A lower bound from overlapping impurity models for 4-vinylbiphenyl in the Hubbard model

The molecule is C₁₄H₁₂, with the SMILES C=Cc1ccc(-c2ccccc2)cc1. Its 14 carbons, numbered in that order, have one π orbital each, and the 15 bonds are 1–2–…–12, 13–14, 3–14, 6–13 and 7–12. The Hamiltonian is H = −t Σ hᵢⱼ + U Σ nᵢ↑nᵢ↓, where hᵢⱼ = Σσ (c†ᵢσ cⱼσ + h.c.) hops along a bond. Here t = 1 and U = 4, so energies are in units of t.

We bound E₀, the lowest energy of this finite lattice model with 14 π electrons, by writing H as small impurity models plus free electrons.

Bounds are rounded outwards (lower ones down, upper ones up). Gaps and their percentages come from the printed numbers.

The Hückel levels are ±2.307, ±2, ±1.536, ±1 (three times) and ±0.565, so 14 free electrons close a shell below a gap of 1.130. The best determinant found, which breaks spin symmetry with |n↑ − n↓| up to 0.87, gives −6.970 and a matrix-product state of bond dimension 320 gives E₀ ≤ −8.736. The difference, 1.766, serves as the correlation energy.

Let P be the spin-summed density matrix of free electrons at a temperature τ. For τ = 1, the best of seven tried for single atoms, the chemical potential is 0.00 and the occupations, each rounded from its full value, are 1.82, 1.76, 1.65, 1.46 (×3), 1.27, 0.73, 0.54 (×3), 0.35, 0.24 and 0.18. In P, atom i is tied to just one other orbital, its bath fᵢ ∝ Σ Pᵢⱼcⱼ over j ≠ i. Since 4n↑n↓ = 2(n − 1)² + 2(n − 1), we take from H, for each atom, the two-orbital piece 2(nᵢ − 1)² − vΣσ(c†ᵢσfᵢσ + h.c.), with fᵢ normalized. What remains has no interaction, and the lowest energies of all the parts add up to a lower bound, although the fᵢ overlap. A piece's lowest energy is 1 − √(1 + 4v²). Below, fᵢ is row i of 100P, rounded and without its smallest entries, for the first of the equivalent atoms; v is tuned; and the slack is the piece's mean in the symmetry-averaged trial state less its bound.

atoms | fᵢ ∝ | v | energy ≥ | slack
1 | 44c₂ − 3c₄ − 3c₁₄ | 0.39 | −0.2683 | 0.037
2 | 44c₁ + 38c₃ − 2c₅ − 2c₁₃ | 0.71 | −0.7368 | 0.110
3 | 38c₂ + 38c₄ + 38c₁₄ − 5c₆ | 0.68 | −0.6881 | 0.152
4, 14 | 41c₅ + 38c₃ − 5c₁₃ − 3c₁ − 2c₇ | 0.63 | −0.6087 | 0.104
5, 13 | 41c₄ + 39c₆ − 5c₁₄ − 2c₂ − 2c₈ − 2c₁₂ | 0.6 | −0.5621 | 0.103
6 | 39c₅ + 39c₁₃ + 36c₇ − 5c₃ − 2c₉ − 2c₁₁ | 0.72 | −0.7532 | 0.153
7 | 39c₈ + 39c₁₂ + 36c₆ − 5c₁₀ − 2c₄ − 2c₁₄ | 0.77 | −0.8362 | 0.152
8, 12 | 41c₉ + 39c₇ − 5c₁₁ − 2c₅ − 2c₁₃ | 0.56 | −0.5015 | 0.104
9, 11 | 41c₈ + 41c₁₀ − 5c₁₂ − 2c₆ | 0.7 | −0.7205 | 0.098
10 | 41c₉ + 41c₁₁ − 5c₇ | 0.57 | −0.5165 | 0.099

The 14 pieces add up to at least −8.5847. H's one-body matrix less theirs has eigenvalues e = ±0.520, ±0.337, ±0.122, ±0.017, ±0.006, ±0.001 and ±0.0002, and the remainder is Σ e(n − 1) over those orbitals. With 14 electrons Σ e(n − 1) is at least −2.007, so E₀ ≥ −2.007 − 8.5847 = −10.5917. The 14 pieces' slacks add up to 1.521, which is 82% of the 1.8557 between this and the upper bound. The pieces take so much hopping that the gap at the Fermi level shrinks from 1.130 to almost nothing in the remainder.

With P unrounded, τ sets how far the baths reach. A piece can also be a bond with its baths (orthogonalized to it and each other), any one-body terms and tuned shares of U. Each bound is found and verified in about 0.5 s for atoms and 1.8 s for bonds, and gaps are shares of the correlation energy.

τ | neighbours' share of Σ Pᵢⱼ², i ≠ j | E₀ ≥ from 14 atoms | gap | E₀ ≥ from 15 bonds | gap
0.1 | 87% | −11.927 | 181% | −10.029 | 73%
0.2 | 89% | −11.690 | 167% | −9.988 | 71%
0.3 | 91% | −11.340 | 147% | −9.896 | 66%
0.5 | 95% | −10.847 | 120% | −9.648 | 52%
0.7 | 98% | −10.644 | 108% | −9.444 | 40%
1 | 99% | −10.575 | 104% | −9.278 | 31%
2 | 99.9% | −10.644 | 108% | −9.508 | 44%

At τ = 1, the 19 connected triples with their baths (up to six orbitals, 46 s) give E₀ ≥ −9.006, a gap of 15%. Without baths, the bounds and gaps are −18.815 (571%) for atoms, −15.096 (360%) for bonds, −11.309 (146%) for triples and −9.900 (66%) for connected sets of four. At best, −9.006 ≤ E₀ ≤ −8.736. At other U, the best of those temperatures give:

U | best determinant | E₀ ≤ | τ | E₀ ≥ from atoms | gap | τ | E₀ ≥ from bonds | gap
0.5 | −17.064 | −17.125 | 0.2 | −17.227 | 167% | 0.1 | −17.149 | 39%
1 | −15.314 | −15.558 | 0.3 | −15.896 | 139% | 0.1 | −15.652 | 39%
2 | −11.814 | −12.793 | 0.5 | −13.723 | 95% | 0.7 | −13.089 | 30%
8 | −3.677 | −4.905 | 2 | −6.795 | 154% | 2 | −5.424 | 42%